Casimir bounds for Cu₆Mn₅ as a gyroelongated pentagonal pyramid

Sites 1…5 are Mn²⁺ (s = 5/2); sites 6…11 are Cu²⁺ (s = 1/2). H = Σ J Sᵢ·Sⱼ over 25 bonds (model values, cm⁻¹):
J = 20 on 1–7, 1–11, 2–8, 2–11, 3–9, 3–11, 4–10, 4–11, 5–6, 5–11, 6–7, 6–10, 7–8, 8–9, 9–10
J = 10 on 1–6, 2–7, 3–8, 4–9, 5–10
J = 2 on 1–2, 1–5, 2–3, 3–4, 4–5
Bound E₀, the lowest of its 497,664 energies, by splitting H into solvable pieces.

Bounds are rounded outwards (lower ones down, upper ones up). Gaps, the slack and its shares come from the printed numbers.

If H is a sum of pieces, E₀ is at least the sum of their lowest eigenvalues. S(A) sums the spins on the sites A, so S(A)² = Σ s(s+1) + 2Σ Sᵢ·Sⱼ. Two such spins of sizes a and b, coupled to c (written a ⊗ b → c), have S(A)·S(B) = [c(c+1) − a(a+1) − b(b+1)]/2. Images are under the 5 symmetries generated by (1 2 3 4 5)(6 7 8 9 10).

Minimizing each bond, E₀ ≥ −5×2×(5/2)×(5/2 + 1) − 5×10×(1/2)×(5/2 + 1) − 10×20×(1/2)×(5/2 + 1) − 5×20×(1/2)×(1/2 + 1) = −600. That would need S₁·S(2,5,6,7,11) = −2×8.75 − 3×1.75 = −22.75, below its minimum −18.75.

A star is a site with some of its neighbours. A linear program shares the couplings among stars:
  19 S₁₁·S(1…5) ≥ −19×(1/2)×(25/2 + 1) = −128.25
  S₁·S(2,5,7,11) ≥ −(5/2)×(6 + 1) = −17.5; likewise S₂·S(1,3,8,11), S₃·S(2,4,9,11), S₄·S(3,5,10,11) and S₅·S(1,4,6,11)
  10 S₆·S(1,5,7,10) ≥ −10×(1/2)×(6 + 1) = −35; likewise S₇·S(1,2,6,8), S₈·S(2,3,7,9), S₉·S(3,4,8,10) and S₁₀·S(4,5,6,9)
  9 S₁·S₇ ≥ −9×(1/2)×(5/2 + 1) = −15.75; likewise S₂·S₈, S₃·S₉, S₄·S₁₀ and S₅·S₆
Pairs in several pieces get their full J: 2×1 = 2 on 1–2; 10 + 9 + 1 = 20 on 1–7; 19 + 1 = 20 on 1–11; 2×10 = 20 on 6–7 (and pairs equivalent by symmetry). So E₀ ≥ −128.25 − 5×17.5 − 5×35 − 5×15.75 = −469.5. No weights do better: ⟨Sᵢ·Sⱼ⟩ = −7.2 on 1–2; −1.25 on 1–6; −1.75 on 1–7; −1.35 on 1–11; −0.25 on 6–7 (and images) obeys all such inequalities at this energy. But it makes S(1,2,7)² = 18.25 + 2×(−7.2 − 1.75 − 1.25) = −2.15, below its minimum 0.75.

Adding triangles:
  20 S₁₁·S(1…5) ≥ −20×(1/2)×(25/2 + 1) = −135
  6 S₆·S(5,7,10) ≥ −6×(1/2)×(7/2 + 1) = −13.5; likewise S₇·S(1,6,8), S₈·S(2,7,9), S₉·S(3,8,10) and S₁₀·S(4,6,9)
  S(1,2,7)² ≥ (1/2)×(3/2) = 0.75; likewise S(1,5,6)², S(2,3,8)², S(3,4,9)² and S(4,5,10)²
  4 S(1,6,7)² ≥ 4×(3/2)×(5/2) = 15; likewise S(2,7,8)², S(3,8,9)², S(4,9,10)² and S(5,6,10)²
  4 S₁·S₇ ≥ −4×(1/2)×(5/2 + 1) = −7; likewise S₂·S₈, S₃·S₉, S₄·S₁₀ and S₅·S₆
Pairs in several pieces get their full J: 8 + 2 = 10 on 1–6; 8 + 6 + 4 + 2 = 20 on 1–7; 8 + 2×6 = 20 on 6–7 (and pairs equivalent by symmetry). Subtract the squares' s(s+1) terms, 45×0.75 + 30×8.75 = 296.25. So E₀ ≥ −135 − 5×13.5 + 5×0.75 + 5×15 − 5×7 − 296.25 = −455. Bicliques such as S(1,2)·S(7,11) gain nothing.

S(A)², S(B)² and S(A)·S(B) commute, so mixed pieces are solvable too, bonded or not:
  −(2/5) S(1,6,7)·S(4,8,10) + (9/40) S(1,6,7)² + (1/8) S(4,8,10)² is least at 3/2 ⊗ 3/2 → 3: −(2/5)×(9/4) + (9/40)×(15/4) + (1/8)×(15/4) = 33/80 [5 images]
  −(3/10) S(1,7)·S(3,4,8,10) + (41/40) S(1,7)² + (3/40) S(3,4,8,10)² is least at 2 ⊗ 4 → 6: −(3/10)×8 + (41/40)×6 + (3/40)×20 = 21/4 [5 images]
  20 S₁₁·S(1…5) + (19/40) S(1…5)² is least at 1/2 ⊗ 21/2 → 10: 20×(−23/4) + (19/40)×(483/4) = −9223/160
  (89/20) S₆·S(1,5,7,10) + (11/40) S(1,5,7,10)² is least at 1/2 ⊗ 4 → 7/2: (89/20)×(−5/2) + (11/40)×20 = −45/8 [5 images]
  (3/5) S₆·S(3,5,9,10) + (1/40) S(3,5,9,10)² is least at 1/2 ⊗ 6 → 11/2: (3/5)×(−7/2) + (1/40)×42 = −21/20 [5 images]
  3 S₆·S(1,5,7) + (7/40) S(1,5,7)² is least at 1/2 ⊗ 7/2 → 3: 3×(−9/4) + (7/40)×(63/4) = −639/160 [5 images]
  (81/10) S₆·S(5,10) + (27/40) S(5,10)² is least at 1/2 ⊗ 3 → 5/2: (81/10)×(−2) + (27/40)×12 = −81/10 [5 images]
  (1/10) S₁·S₉ ≥ −(1/10)×(1/2)×(5/2 + 1) = −7/40; likewise S₂·S₁₀, S₃·S₆, S₄·S₇ and S₅·S₈
  −(9/20) S₆·S₈ ≥ −(9/20)×(1/2)×(1/2) = −9/80; likewise S₆·S₉, S₇·S₉, S₇·S₁₀ and S₈·S₁₀
Pairs in several pieces get their full J: 19/20 + 11/20 + 7/20 + 3/20 = 2 on 1–2; 19/20 + 1/20 − 2×3/10 − 2/5 = 0 on 1–3; 89/20 + 3 + 27/20 + 11/20 + 9/20 + 3/20 + 1/20 = 10 on 1–6; 81/10 + 89/20 + 3 + 41/20 + 3/5 + 11/20 + 9/20 + 7/20 + 1/4 + 3/20 + 1/20 = 20 on 1–7; 11/20 + 7/20 + 3/20 + 1/20 − 3/10 − 2×2/5 = 0 on 1–8; 3/5 + 1/10 − 3/10 − 2/5 = 0 on 1–9; 11/20 + 1/4 + 3/20 + 1/20 − 2×3/10 − 2/5 = 0 on 1–10; 81/10 + 2×89/20 + 3 + 3/5 + 9/20 + 1/20 − 3/10 − 2×2/5 = 20 on 6–7; 3/5 + 11/20 + 1/4 + 3/20 − 3/10 − 2×2/5 − 9/20 = 0 on 6–8 (and pairs equivalent by symmetry). Subtract the squares' s(s+1) terms, (145/8)×(35/4) + (133/8)×(3/4) = 2737/16. So E₀ ≥ 5×33/80 + 5×21/4 − 9223/160 − 5×45/8 − 5×21/20 − 5×639/160 − 5×81/10 − 5×7/40 − 5×9/80 − 2737/16 = −11827/40.

Any state's mean energy bounds E₀ from above. A collinear state with 6…11 down frustrates 1–2, 1–5, 2–3, 3–4, 4–5, 6–7, 6–10, 7–8, 8–9, 9–10 and gives −10×25 − 5×12.5 + 5×5 + 5×12.5 = −225. In a coupled state Sᵢ acts as gᵢS(A) (projection theorem), with g = 1 at first. Joining A to B adds the energy K times the product S(A)·S(B), where K = Σ J gᵢgⱼ over the bonds between them:
  S₂ with S₈, 5/2 ⊗ 1/2 → 2: product (6 − 8.75 − 0.75)/2 = −1.75, K = 20, energy −35; g scales by (8.75 − 1.75)/6 = 7/6 and −1/6.
  S₄ with S₁₀, 5/2 ⊗ 1/2 → 2: product (6 − 8.75 − 0.75)/2 = −1.75, K = 20, energy −35; g scales by (8.75 − 1.75)/6 = 7/6 and −1/6.
  S₅ with S₆, 5/2 ⊗ 1/2 → 2: product (6 − 8.75 − 0.75)/2 = −1.75, K = 20, energy −35; g scales by (8.75 − 1.75)/6 = 7/6 and −1/6.
  S₁ with S₇, 5/2 ⊗ 1/2 → 2: product (6 − 8.75 − 0.75)/2 = −1.75, K = 20, energy −35; g scales by (8.75 − 1.75)/6 = 7/6 and −1/6.
  S₃ with S₉, 5/2 ⊗ 1/2 → 2: product (6 − 8.75 − 0.75)/2 = −1.75, K = 20, energy −35; g scales by (8.75 − 1.75)/6 = 7/6 and −1/6.
  S(1,7) with S(2,8), 2 ⊗ 2 → 4: product (20 − 6 − 6)/2 = 4, K = 2×(7/6)×(7/6) + 10×(−1/6)×(7/6) + 20×(−1/6)×(−1/6) = 4/3, energy 16/3; g scales by 1/2 and 1/2.
  S(3,9) with S(5,6), 2 ⊗ 2 → 4: product (20 − 6 − 6)/2 = 4, K = 0, energy 0; g scales by 1/2 and 1/2.
  S(1,2,7,8) with S(4,10), 4 ⊗ 2 → 6: product (42 − 20 − 6)/2 = 8, K = 0, energy 0; g scales by (20 + 8)/42 = 2/3 and 1/3.
  S(1,2,4,7,8,10) with S(3,5,6,9), 6 ⊗ 4 → 10: product (110 − 42 − 20)/2 = 24, K = 4×2×(7/18)×(7/12) + 2×10×(−1/12)×(7/18) + 4×20×(−1/12)×(−1/18) + 2×10×(−1/18)×(7/12) = 8/9, energy 64/3; g scales by (42 + 24)/110 = 3/5 and 2/5.
  S(1…10) with S₁₁, 10 ⊗ 1/2 → 19/2: product (99.75 − 110 − 0.75)/2 = −5.5, K = 5×20×(7/30) = 70/3, energy −385/3.
So E₀ ≤ −5×35 + 16/3 + 64/3 − 385/3 = −830/3, with S = 19/2.

method | certified E₀ | relative gap to −282.53
25 bonds | ≥ −600.00 | 112%
+ 211 stars | ≥ −469.50 | 66%
+ 15 triangles | ≥ −455.00 | 61%
+ 20 bicliques | ≥ −455.00 | 61%
41 pieces as above | ≥ −295.68 | 4.7%
best mixed pieces found on pairs, ≤ 6 connected sites, stars or bicliques (0.2 s) | ≥ −294.78 | 4.3%
SDP, ⟨O†O⟩ ≥ 0 for O linear in the spins (11 moments, <0.1 s) | ≥ −477.94 | 69%
SDP, O quadratic (256 moments, 0.5 s) | ≥ −283.08 | 0.19%
collinear | ≤ −225.00 | 20%
coupled | ≤ −276.66 | 2.1%
matrix-product state (55 multiplets kept, S = 19/2, 2 s) | ≤ −282.53 | 0

Uncertified ⟨Sᵢ·Sⱼ⟩, averaged over images, in the matrix-product state (coupled state in brackets): 5.73 (5.44) on 1–2, −1.11 (−0.78) on 1–6, −1.69 (−1.75) on 1–7, −1.30 (−1.28) on 1–11, 0.15 (0.11) on 6–7. The last split's slack, −282.53 + 295.675 = 13.145, divides among its pieces by how far their means in that state (from unrounded correlations) exceed their minima:
piece | mean | minimum | share with images
8.1 S₆·S(5,10) + 0.675 S(5,10)² | −7.55 | −8.1 | 21%
4.45 S₆·S(1,5,7,10) + 0.275 S(1,5,7,10)² | −5.14 | −5.625 | 18%
20 S₁₁·S(1…5) + 0.475 S(1…5)² | −55.63 | −9223/160 | 15%
3 S₆·S(1,5,7) + 0.175 S(1,5,7)² | −3.63 | −639/160 | 14%
−0.4 S(1,6,7)·S(4,8,10) + 0.225 S(1,6,7)² + 0.125 S(4,8,10)² | 0.67 | 0.4125 | 10%
−0.3 S(1,7)·S(3,4,8,10) + 1.025 S(1,7)² + 0.075 S(3,4,8,10)² | 5.48 | 5.25 | 9%
0.6 S₆·S(3,5,9,10) + 0.025 S(3,5,9,10)² | −0.85 | −1.05 | 8%
0.1 S₁·S₉ | −0.091 | −0.175 | 3%
−0.45 S₆·S₈ | −0.063 | −0.1125 | 2%